One electron on the bare nuclei of C₂H₆P₂ (SMILES C=C(P)P)

The 10 nuclei of C₂H₆P₂ are fixed by this idealized Z-matrix, in bohr and degrees:
C1
C2 C1 2.5
P3 C2 3.45 C1 121
P4 C2 3.45 C1 121 P3 180
H5 C1 2.05 C2 122 P3 0
H6 C1 2.05 C2 122 P3 180
H7 P3 2.65 C2 98 C1 −150
H8 P3 2.65 C2 99 C1 −50
H9 P4 2.65 C2 99 C1 −50
H10 P4 2.65 C2 98 C1 −150
One nonrelativistic electron in ℝ³ has H = −½Δ − Σ Zᵢ/rᵢ in atomic units. We enclose the deepest levels of this ion, C₂H₆P₂⁴⁷⁺.

Bounds are rounded outwards (lower ones down, upper ones up). Percentages come from the printed numbers.

Near a nucleus Z, the other 9 attract by Φ + U₁ + U₂ + …, where the multipole Uₗ has the angular mean square (Mₗrˡ)²/(2l+1), so M₁ is the field. Its 1s level should be near e = −Z²/2 − Φ. Distances are shown rounded, but all sums use them unrounded.
P3 and P4: Φ = 6/5.20 + 6/3.45 + 15/5.91 + 1/5.50 + 1/7.13 + 2×1/2.65 + 1/7.51 + 1/5.65 ≈ 6.816, so e ≈ −119.316. The fields at P3, 0.50 from C2, 0.43 from P4, 0.22 from C1, 0.14 from H7 and 5 more, combine to M₁ = 1.13; M₂ = 0.185 and M₃ = 0.067.

Cutting space into disjoint balls and their exterior, with Neumann conditions, lowers every level. For a nucleus alone in a ball of radius d, the slopes of hydrogen's regular s and p solutions at Zd give floors, in units of Z²: P (d = 1) has its first two levels above −0.501×225 and −0.126×225; C (d = 0.7) has no level under −0.522×36; H (d = 0.6) has no level under −2.557. In P3's ball the others attract by at most Σ Z/(distance − 1) ≈ 6/4.20 + 6/2.45 + 15/4.91 + 1/4.50 + 1/6.13 + 2×1/1.65 + 1/6.51 + 1/4.65, which rounds up to 8.9. The exterior's potential is harmonic, so it is lowest on some ball's surface. For each ball, here are that attraction, the floors under its first two levels, and the floor under the potential on its surface.
ball | others | first | second | surface
C1 | 12.3 | −31.1 | – | −20.9
C2 | 15.9 | −34.7 | – | −24.5
P3, P4 | 8.9 | −121.7 | −37.3 | −23.9
H7 (the worst H) | 13.7 | −16.3 | – | −15.4
So at most 2 levels lie under ρ = −37.3, set by P3's second level, and the ground energy is at least −121.7, against −1152 for the united atom. The balls tried give no ρ a full hartree above the 1s levels of C, so those aren't enclosed.

With that count, Temple's lower bound lies about σ²/(−37.3 − e) under the energy of a trial function with variance σ². A plain 1s has σ² ≈ M₁²/Z² + 9M₂²/2Z⁴ + 45M₃²/Z⁶. The factor 1 + Σ Uₗ(1/(lZ²) + r/((l+1)Z)), over l ≤ L, cancels those multipoles and gains about 9M₁²/4Z⁴ + 15M₂²/2Z⁶ + 525M₃²/8Z⁸.
P3 and P4: σ² ≈ 1.13²/225 + 0.185²/11250 + 0.067²/253125 ≈ 0.0057, and with every remainder bounded it is at most 0.0057, costing 0.0057/82.0 = 7.0×10⁻⁵. Polarizing gains 5.7×10⁻⁵ + 2.3×10⁻⁸ + 1.1×10⁻¹⁰, and leaves σ² ≤ 3.4×10⁻⁶, 4.3×10⁻⁸, 2.4×10⁻⁸ for L = 1, 2, 3.

Lehmann's method treats the 2 functions together: if (H−λ)(H−ρ) is negative on the span of m of them, m levels lie between λ and ρ. Terms between sites are bounded by Cauchy–Schwarz. This and Ritz's upper bounds take 0.2 s of interval arithmetic. The table has each level's enclosure without polarization, its widths before rounding as L grows, and the best enclosure.
level | near | L=0 | widths at L=1, 2, 3 | best | width/Φ
1 | P3/P4 | [−119.316244, −119.316174] | 4×10⁻⁸, 5×10⁻¹⁰, 3×10⁻¹⁰ | [−119.316231214, −119.316231213] | 1×10⁻⁸%
2 | P3/P4 | [−119.316244, −119.316174] | 4×10⁻⁸, 5×10⁻¹⁰, 3×10⁻¹⁰ | [−119.316231214, −119.316231213] | 1×10⁻⁸%

P3 and P4, 5.91 apart, have an element of H − e of at most 2×10⁻¹⁶ between their functions. Levels 1 and 2 aren't resolved, and differ by at most 1.0×10⁻⁹. The balls' −121.7 was 2.0% too low.